Freezing one spin at a time: a lower bound for a C₁₃H₁₁ anion with two hexagons in the Hubbard model

The neutral parent is C₁₃H₁₁, with the SMILES [CH2]C1=C2C=CC(=C)C=C2C=CC1=C. Its 13 carbons, numbered in that order, have one π orbital each, and the 14 bonds are 1–2–…–7, 8–9–10–11–12–13, 2–12, 3–9 and 6–8. The Hamiltonian is H = −t Σ hᵢⱼ + U Σ nᵢ↑nᵢ↓, where hᵢⱼ = Σσ (c†ᵢσ cⱼσ + h.c.) hops along a bond. Here t = 1 and U = 6, so energies are in units of t.

We bound E₀, the lowest energy of this finite lattice model with 14 π electrons, from below using only 13×13 matrices.

Bounds are rounded outwards (lower ones down, upper ones up), unless marked “about”. Gaps and percentages come from the printed numbers.

The Hückel levels are ±2.4050, ±1.8997, ±1.4142, ±1.3109, ±0.8586, ±0.3889 and 0, so 14 free electrons close a shell below a gap of 0.3889. Minimizing the one-body part and the interaction separately gives about −10.55. From above, the best determinant found, which breaks spin symmetry with |n↑ − n↓| up to 0.95, gives 0.539 and a matrix-product state of bond dimension 200 gives E₀ ≤ −1.251, a correlation energy of 1.790.

Every multiplet has a state with seven electrons of each spin. Write H = H↑ + H↓, where H↑ has the up spins' one-body terms and half of the interaction. The down electrons don't move in H↑ (a Falicov–Kimball model), so its minimum is found by freezing them on seven atoms, raising those by 3, and filling the lowest seven levels. H↓ has the same minimum. There are 1,716 patterns, and all were bounded in interval arithmetic in 0.2 s. These are the lowest eight and the highest two. A bond is cut if just one of its ends holds a frozen electron.

frozen on | equivalent patterns | bonds cut | moving electrons there | energy ≥
{2, 4, 6, 9, 11, 12, 13} | 1 | 11 | 1.60 | −1.4676
{2, 3, 4, 6, 9, 11, 13} | 1 | 11 | 1.60 | −1.4254
{2, 4, 6, 9, 10, 11, 13} | 1 | 12 | 1.64 | −1.3439
{2, 4, 5, 6, 9, 11, 13} | 1 | 12 | 1.64 | −1.3345
{2, 4, 6, 8, 9, 11, 13} | 1 | 12 | 1.64 | −1.2950
{1, 3, 4, 6, 9, 10, 12} | 1 | 11 | 1.61 | −1.2946
{1, 2, 4, 6, 9, 11, 12} | 1 | 11 | 1.60 | −1.2798
{3, 5, 6, 7, 8, 10, 12} | 1 | 10 | 1.57 | −1.2757
{1, 2, 6, 7, 8, 12, 13} | 1 | 4 | 1.54 | 0.1664
{1, 2, 5, 6, 7, 12, 13} | 1 | 4 | 1.60 | 0.1758

With {2, 4, 6, 9, 11, 12, 13} frozen, the filled levels are −1.252, −0.731, −0.562, −0.239, −0.140, 0 and 1.456, and the next is 3.055. Before rounding, the filled levels add up to the table's first energy, so E₀ ≥ 2×(−1.4676) = −2.9352. That closes 82% of the distance from −10.55 to the upper bound and leaves 94% of the correlation energy.

Nothing yet makes the frozen and the moving electrons share one density, as the two spins do at Sᶻ = 0 in any multiplet. Adding Σ wᵢ(nᵢ↑ − nᵢ↓) to H↑ and subtracting it from H↓ leaves H unchanged, and keeps the halves mirror images. A moving electron now pays wᵢ and a frozen one −wᵢ. The table gives densities per spin and atom for the pattern above, each rounded on its own, and tuned values of w, with w₁ = 0.

atom | frozen | moving | trial state | w
1 | 0 | 0.94 | 0.53 | 0
2 | 1 | 0.22 | 0.55 | −0.18
3 | 0 | 0.85 | 0.59 | −0.18
4 | 1 | 0.12 | 0.54 | −0.12
5 | 0 | 0.89 | 0.54 | −0.12
6 | 1 | 0.16 | 0.55 | −0.2
7 | 0 | 0.94 | 0.53 | 0
8 | 0 | 0.89 | 0.55 | −0.1
9 | 1 | 0.16 | 0.56 | −0.19
10 | 0 | 0.89 | 0.52 | −0.12
11 | 1 | 0.21 | 0.52 | −0.12
12 | 1 | 0.52 | 0.52 | −0.2
13 | 1 | 0.21 | 0.51 | −0.02

lowest patterns now | bonds cut | filled levels' sum ≥ | Σw over the pattern | energy ≥
{1, 4, 6, 8, 9, 11, 13} | 10 | −1.9042 | −0.75 | −1.1542
{1, 4, 6, 9, 11, 12, 13} | 11 | −2.0012 | −0.85 | −1.1512
{2, 3, 4, 6, 9, 11, 13} | 11 | −2.1608 | −1.01 | −1.1508
{2, 5, 7, 9, 11, 12, 13} | 9 | −1.9797 | −0.83 | −1.1497
{1, 4, 5, 6, 9, 11, 13} | 10 | −1.9190 | −0.77 | −1.1490
{1, 3, 4, 6, 9, 11, 13} | 11 | −1.9780 | −0.83 | −1.1480

So E₀ ≥ 2×(−1.1542) = −2.3084, and the gap shrinks by 37%, to 59% of the correlation energy. For other U and electron numbers N the same steps give:

U | N | a lowest pattern at w = 0 | bonds cut | E₀ ≥ | with tuned w | E₀ ≤ (determinant)
−4 | 14 | {1, 3, 5, 7, 8, 10, 12} | 14 | −37.047 | −36.781 | −34.436
0.5 | 14 | {2, 4, 6, 9, 11, 12, 13} | 11 | −14.886 | −14.750 | −14.644
2 | 14 | {2, 4, 6, 9, 11, 12, 13} | 11 | −10.712 | −10.279 | −9.041
4 | 14 | {2, 4, 6, 9, 11, 12, 13} | 11 | −6.414 | −5.825 | −3.275
8 | 14 | {2, 4, 6, 9, 11, 12, 13} | 11 | 0.070 | 0.658 | 3.520
16 | 14 | {2, 4, 6, 9, 11, 12, 13} | 11 | 10.039 | 10.428 | 12.897
6 | 12 | {1, 3, 5, 7, 8, 10} | 11 | −8.936 | −8.309 | −5.461
6 | 16 | {2, 3, 4, 5, 6, 9, 11, 12} | 7 | 6.431 | 7.698 | 10.760